Replacing the long-range repulsion in a C₁₂H₁₂ hydrocarbon with one hexagon by a short-range lower bound

The molecule is C₁₂H₁₂, with the SMILES C=CC=CC1=CC=CC(=C)C1=C. Its 12 carbons, numbered in that order, have one π orbital each, and the 12 bonds are 1–2–…–10, 11–12, 5–11 and 9–11. The Hamiltonian is H = −t Σ hᵢⱼ + U Σ nᵢ↑nᵢ↓ + Σ Vᵢⱼ(nᵢ − 1)(nⱼ − 1), where hᵢⱼ = Σσ (c†ᵢσ cⱼσ + h.c.) hops along a bond. Here t = 2.4 eV and U = 11.26 eV. The geometry is idealized as flat, with bonds of 1.4 Å, regular rings, radial bonds from the rings and 120° angles in the chains; 1–2–3–4, 2–3–4–5 and 3–4–5–11 are trans. The last sum has each pair of atoms once. At r Å apart, Vᵢⱼ is Ohno's form U/√(1 + (Ur/14.4)²) rounded to 0.01 eV, which at the shortest distances gives 7.59 eV at 1.40 Å, 5.25 eV at 2.425 Å and 4.68 eV at 2.80 Å.

E₀ is the lowest energy of this finite Pariser–Parr–Pople model with 12 π electrons. How much of the repulsion can a short-range model keep, while staying below it as an operator?

Bounds are rounded outwards (lower ones down, upper ones up), and the uniform repulsion W is rounded down. Errors come from the printed numbers.

Up to one-body terms the repulsion is ½Σᵢⱼ Vᵢⱼnᵢnⱼ, with Vᵢᵢ = U. Some of its rows are:
atom 1: 11.26, 7.59, 5.25, 3.67, 2.87, 2.77, 2.20, 1.92, 1.95, 1.67, 2.31, 2.20
atom 2: 7.59, 11.26, 7.59, 5.25, 3.67, 3.28, 2.51, 2.20, 2.31, 1.95, 2.87, 2.77
atom 3: 5.25, 7.59, 11.26, 7.59, 5.25, 4.68, 3.28, 2.77, 2.87, 2.31, 3.67, 3.28
atom 4: 3.67, 5.25, 7.59, 11.26, 7.59, 5.25, 3.67, 3.28, 3.67, 2.87, 5.25, 4.68
atom 5: 2.87, 3.67, 5.25, 7.59, 11.26, 7.59, 5.25, 4.68, 5.25, 3.67, 7.59, 5.25
atom 6: 2.77, 3.28, 4.68, 5.25, 7.59, 11.26, 7.59, 5.25, 4.68, 3.28, 5.25, 3.67

Put xᵢ = nᵢ − 1, so that Σxᵢ = 0; all eigenvalues below are on such neutral vectors. If V − W is positive semidefinite on them, dropping ½x·(V − W)x can only lower the energy. This is Onsager's argument, and it leaves the repulsion W and a one-body potential. The simpler model's ground state, tried in the full H, also gives an upper bound. A uniform on-site W can be as large as V's least eigenvalue, 1.638 eV, whose charge pattern is (0.01, −0.03, 0.12, −0.23, 0.48, −0.31, 0.25, −0.27, 0.42, −0.12, −0.50, 0.18). With W = 1.63 eV, the dropped term's mean in H's numerical ground state is spread over V's eigenvectors as follows.

eigenvalue v | ⟨x²⟩ along it | ½(v − 1.63)⟨x²⟩
1.638 | 0.7458 | 0.003
2.263 | 0.6331 | 0.200
2.603 | 0.5932 | 0.289
2.726 | 0.5784 | 0.317
3.768 | 0.5076 | 0.543
4.852 | 0.4242 | 0.683
5.323 | 0.2895 | 0.535
6.912 | 0.1924 | 0.508
11.682 | 0.1389 | 0.698
12.112 | 0.1220 | 0.639
20.990 | 0.0423 | 0.409

A small semidefinite program then chooses, for each of three ranges, a W that is positive semidefinite on neutral vectors and makes that mean nearly least, and V − W ⪰ 0 is checked exactly after rounding. The longest-ranged W is not shown. The table has each entry where some W isn't 0.

atom or pair | V | W on-site | W up to one bond
1 | 11.26 | 6.14 | 6.48
2 | 11.26 | 0.25 | 5.08
3 | 11.26 | 2.98 | 3.32
4 | 11.26 | 1.70 | 4.05
5 | 11.26 | 1.16 | 3.71
6 | 11.26 | 1.64 | 4.71
7 | 11.26 | 1.92 | 6.06
8 | 11.26 | 2.83 | 4.32
9 | 11.26 | 0.07 | 3.94
10 | 11.26 | 4.89 | 5.74
11 | 11.26 | 0.95 | 4.24
12 | 11.26 | 4.01 | 4.82
1–2 | 7.59 | 0 | 2.48
2–3 | 7.59 | 0 | 0.96
3–4 | 7.59 | 0 | 0.83
4–5 | 7.59 | 0 | 1.30
5–6 | 7.59 | 0 | 1.13
5–11 | 7.59 | 0 | 1.37
6–7 | 7.59 | 0 | 2.24
7–8 | 7.59 | 0 | 2.07
8–9 | 7.59 | 0 | 1.14
9–10 | 7.59 | 0 | 1.56
9–11 | 7.59 | 0 | 1.51
11–12 | 7.59 | 0 | 1.22

Each interacting model's energy is certified by Barta's inequality in Lieb's cone of spin-reflection-positive states, in about 14 s. The best determinant found, which breaks spin symmetry with |n↑ − n↓| up to 0.64, gives −23.705 eV, which is 1.756 eV above the last row's upper bound. Errors are measured from that bound, as shares of this correlation energy.

W | largest eigenvalue of V − W | dropped term's mean in H's state | Σ⟨nᵢ↑nᵢ↓⟩ in the simpler model | E₀ ≥ | E₀ ≤ | lower bound's error
none (Hartree) | 20.99 | 8.303 | 3.00 | −35.859 | −22.955 | 592%
uniform on-site | 19.36 | 4.824 | 2.65 | −31.256 | −24.171 | 330%
on-site | 18.67 | 3.631 | 2.42 | −29.744 | −24.600 | 244%
up to one bond | 13.67 | 1.522 | 2.30 | −27.139 | −25.270 | 96%
up to two bonds | 8.40 | 0.827 | 2.21 | −26.348 | −25.393 | 51%
all of V | 0.00 | 0.000 | 2.13 | −25.462 | −25.461 | –

Cutting V off in the fluctuations x, while keeping the one-body potential, isn't safe. Taking U alone or U and the bonds' Vᵢⱼ as W leaves least eigenvalues of −9.62 and −11.16 eV in V − W, and gives energies of about −14.638 and −34.266 eV, the first of which is above E₀.